Consistent marginals for the spin-1 Heisenberg cross-coupled ladder with single-ion anisotropy

Each cell n ∈ ℤ has spins aₙ and bₙ of length 1 (ħ = 1), and

H = Σₙ [aₙ·aₙ₊₁ + bₙ·bₙ₊₁ + 2 aₙ·bₙ + aₙ·bₙ₊₁ + bₙ·aₙ₊₁ − 0.5 [(aᶻₙ)² + (bᶻₙ)²]].

Bound the ground-state energy per cell, e, by requiring a cluster's density matrix to look translation invariant.

Gaps and percentages come from the printed, rounded numbers, unless stated otherwise.

On the consecutive sites a₁, b₁, a₂, b₂, a₃ (written a₁…a₃), sharing each term equally among its copies gives

K = (1/2) (a₁·a₂ + a₂·a₃ + b₁·a₂ + b₂·a₃) + b₁·b₂ + a₁·b₁ + a₂·b₂ + a₁·b₂ − (1/6) [(aᶻ₁)² + (aᶻ₂)² + (aᶻ₃)²] − (1/4) [(bᶻ₁)² + (bᶻ₂)²],

whose translates add up to H. The lowest sectors of K begin at −4.776575 for total Sᶻ = 0 (51 states), −4.749 for ±1 (45) and −4.162 for ±2 (30). So e ≥ −4.77658 (bounds are verified and rounded outwards). Averaged over translations, the true state has the same reduced density matrix (marginal) on a₁b₁a₂ and a₂b₂a₃, and minimizing ⟨K⟩ under that condition raises the bound to −4.701623. To see what matters, each row below requires one more operator to have the same mean on all its copies in the cluster. Each was picked for its gain and simplicity, from up to 13 tried at that step.

operator | copies' means in the previous optimal density matrix | e ≥ | part of the full gain so far | lost if only this row is dropped (from unrounded values)
aₙ·aₙ₊₁ | 0.08, −1.04 | −4.75646 | 27% | 80%
bₙ·aₙ₊₁ | 0.44, −0.25 | −4.74713 | 39% | 66%
(aᶻₙ)² | 0.73, 0.73, 1.00 | −4.70235 | 99% | 60%

The multipliers of these conditions add terms that cancel between translates. Rounded, they give the certificate

K′ = 0.75 a₁·a₂ + 0.25 a₂·a₃ + b₁·b₂ + a₁·b₁ + a₂·b₂ + a₁·b₂ + 0.75 b₁·a₂ + 0.25 b₂·a₃ − 0.25 (aᶻ₁)² − 0.25 (aᶻ₂)² − 0.25 (bᶻ₁)² − 0.25 (bᶻ₂)².

The lowest sectors of K′ begin at −4.70307 for total Sᶻ = 0, −4.70264 for ±1 and −3.885 for ±2. So e ≥ −4.70307. The last row's −4.70235 uses the multipliers before rounding, and the full −4.701623 uses all the conditions, in separate certificates.

Matrix-product states of bond dimension χ give e ≤ −4.081 (χ = 2), −4.701615 (χ = 4) and −4.701619 (χ = 8 to 32). The best product state found has −3.000000, so the correlation energy is about 1.701619. The table's three lower bounds impose no condition, equal means for the terms of H, and equal marginals. The gap from the third to −4.701619 is given relative to the correlation energy.

best cluster tried of each length | states | no condition | terms of H | marginals | gap | time
a₁…b₂ | 81 | −4.714 | −4.714 | −4.714 | 0.73% | 0.4 s
a₁…a₃ | 243 | −4.77658 | −4.70226 | −4.701623 | 0.00024% | 0.3 s
a₁…b₃ | 729 | −4.701698 | −4.701626 | −4.701620 | 0.000059% | 1 s

Hence −4.701620 ≤ e ≤ −4.701619. The lower bound comes from the marginals on a₁…b₃, by a separate certificate that is not printed.

uncertified mean | optimum on 5 spins | on 6 | trial state
aₙ·aₙ₊₁ | −0.0001 | −0.00004 | −0.00004
bₙ·bₙ₊₁ | −0.0001 | −0.00004 | −0.00004
aₙ·bₙ | −1.983 | −1.984 | −1.984
aₙ·bₙ₊₁ | −0.00002 | −0.00004 | −0.00004
bₙ·aₙ₊₁ | −0.00003 | −0.00004 | −0.00004
(aᶻₙ)² | 0.734 | 0.734 | 0.734
(bᶻₙ)² | 0.734 | 0.734 | 0.734

With coefficient g on O = (aᶻₙ)² + (bᶻₙ)², equal marginals within a₁…b₃ and freshly optimized trial states with χ ≤ 16 give:

g | e ≥ | e ≤ | product state | gap | ⟨O⟩ at the optimum | in the trial state
−0.25 | −4.342334 | −4.342333 | −2.500000 | 0.000054% | 1.404 | 1.404
−0.5 | −4.701620 | −4.701619 | −3.000000 | 0.000059% | 1.469 | 1.469
−0.75 | −5.076286 | −5.076278 | −3.500000 | 0.00051% | 1.527 | 1.527
−1 | −5.464781 | −5.464755 | −4.000000 | 0.0018% | 1.580 | 1.580
−1.5 | −6.27737 | −6.27722 | −5.00000 | 0.012% | 1.667 | 1.667